Power iteration with two-sided bounds for hard-core bosons on a sawtooth ring of three triangles

The bonds ⟨ij⟩ are 1–2, 1–3, 1–5, 1–6, 2–3, 3–4, 3–5, 4–5, 5–6. N bosons, at most one to a site, have H = Σ [V nᵢnⱼ − t(bᵢ†bⱼ + bⱼ†bᵢ)]. Enclose the lowest eigenvalue E₀ for
  (a) N = 2; t = 1; V = 8
  (b) N = 2; t = 2 on 1–3, 1–5, 3–5 and 1 elsewhere; V = 8 on 1–3, 1–5, 3–5 and 1 elsewhere
  (c) N = 2; t = 1; V = 3
  (d) N = 2; t = 1; V = 6 on 1–3, 1–5, 3–5 and 1 elsewhere

Bounds are rounded outwards (lower ones down, upper ones up). Percentages come from the rounded numbers as printed.

(a) No off-diagonal element is positive, so by Perron–Frobenius some ground state is nonnegative and has every symmetry. Up to the site permutations (1 3 5)(2 4 6) and (1 3)(4 6), the amplitudes (with their weights) are ψ₁ on 110000 (6), ψ₂ on 101000 (3), ψ₃ on 100100 (3), ψ₄ on 010100 (3). The weight w counts the configurations that share an amplitude. H is symmetric for the squared norm Σ wψ², and ⟨H⟩ = Σ wψ(Hψ)/Σ wψ². On the amplitudes, H acts as
  (Hψ)₁ = 7ψ₁ − ψ₂ − ψ₃ − ψ₄
  (Hψ)₂ = −2ψ₁ + 6ψ₂ − 2ψ₃
  (Hψ)₃ = −2ψ₁ − 2ψ₂ − 2ψ₄
  (Hψ)₄ = −2ψ₁ − 2ψ₃

For any positive ψ, E₀ lies between the least and the greatest ratio Hψ/ψ (Collatz–Wielandt), taken entry by entry. A well-chosen constant minus H amplifies the ground state. Apply 7 − H repeatedly, removing common factors. Each row gives valid bounds, rounded outwards, with the first entry that sets each, and the best are kept:
ψ | Hψ | least ratio | greatest ratio
(1, 1, 1, 1) | (4, 2, −6, −4) | −6.0000 (ψ₃) | 4.0000 (ψ₁)
(3, 5, 13, 11) | (−8, −2, −38, −32) | −2.9231 (ψ₃) | −0.4000 (ψ₂)
(29, 37, 129, 109) | (−72, −94, −350, −316) | −2.8991 (ψ₄) | −2.4827 (ψ₁)
The last ψ has ⟨H⟩ = (−12528 − 10434 − 135450 − 103332)/(5046 + 4107 + 49923 + 35643) ≤ −2.7633.

Hence −2.8991 ≤ E₀ ≤ −2.7633, a gap of 4.9% of the trial energy's depth below the best unsymmetrized configuration (at 0). Numerically (uncertified) E₀ ≈ −2.7661, so the lower bound has 98% of the slack.

(b) Now
  (Hψ)₁ = −ψ₁ − ψ₂ − 2ψ₃ − ψ₄
  (Hψ)₂ = −2ψ₁ + 4ψ₂ − 2ψ₃
  (Hψ)₃ = −4ψ₁ − 2ψ₂ − 2ψ₄
  (Hψ)₄ = −2ψ₁ − 2ψ₃

Apply 5 − H repeatedly:
ψ | Hψ | least ratio | greatest ratio
(1, 1, 1, 1) | (−5, 0, −8, −4) | −8.0000 (ψ₃) | 0.0000 (ψ₂)
(10, 5, 13, 9) | (−50, −26, −68, −46) | −5.2308 (ψ₃) | −5.0000 (ψ₁)
(100, 51, 133, 91) | (−508, −262, −684, −466) | −5.1429 (ψ₃) | −5.0800 (ψ₁)
The last ψ has ⟨H⟩ = (−304800 − 40086 − 272916 − 127218)/(60000 + 7803 + 53067 + 24843) ≤ −5.1129.

Hence −5.1429 ≤ E₀ ≤ −5.1129, a gap of 0.59% of the trial energy's depth below the best unsymmetrized configuration (at 0). Numerically E₀ ≈ −5.1130, so the lower bound has over 99% of the slack.

(c) Now
  (Hψ)₁ = 2ψ₁ − ψ₂ − ψ₃ − ψ₄
  (Hψ)₂ = −2ψ₁ + ψ₂ − 2ψ₃
  (Hψ)₃ = −2ψ₁ − 2ψ₂ − 2ψ₄
  (Hψ)₄ = −2ψ₁ − 2ψ₃

Apply 3 − H repeatedly:
ψ | Hψ | least ratio | greatest ratio
(1, 1, 1, 1) | (−1, −3, −6, −4) | −6.0000 (ψ₃) | −1.0000 (ψ₁)
(4, 6, 9, 7) | (−14, −20, −34, −26) | −3.7778 (ψ₃) | −3.3333 (ψ₂)
(26, 38, 61, 47) | (−94, −136, −222, −174) | −3.7022 (ψ₄) | −3.5789 (ψ₂)
(172, 250, 405, 315) | (−626, −904, −1474, −1154) | −3.6635 (ψ₄) | −3.6160 (ψ₂)
The last ψ has ⟨H⟩ = −4205472/1154754 ≤ −3.6418.

Hence −3.6635 ≤ E₀ ≤ −3.6418, a gap of 0.60% of the trial energy's depth below the best unsymmetrized configuration (at 0). Numerically E₀ ≈ −3.6419, so the lower bound has over 99% of the slack.

(d) Now
  (Hψ)₁ = −ψ₂ − ψ₃ − ψ₄
  (Hψ)₂ = −2ψ₁ + 4ψ₂ − 2ψ₃
  (Hψ)₃ = −2ψ₁ − 2ψ₂ − 2ψ₄
  (Hψ)₄ = −2ψ₁ − 2ψ₃

Apply 4 − H repeatedly:
ψ | Hψ | least ratio | greatest ratio
(1, 1, 1, 1) | (−3, 0, −6, −4) | −6.0000 (ψ₃) | 0.0000 (ψ₂)
(7, 4, 10, 8) | (−22, −18, −38, −34) | −4.5000 (ψ₂) | −3.1428 (ψ₁)
(25, 17, 39, 33) | (−89, −60, −150, −128) | −3.8788 (ψ₄) | −3.5294 (ψ₂)
(189, 128, 306, 260) | (−694, −478, −1154, −990) | −3.8077 (ψ₄) | −3.6719 (ψ₁)
The last ψ has ⟨H⟩ = −2802120/747186 ≤ −3.7502.

Hence −3.8077 ≤ E₀ ≤ −3.7502, a gap of 1.5% of the trial energy's depth below the best unsymmetrized configuration (at 0). Numerically E₀ ≈ −3.7508, so the lower bound has 99% of the slack.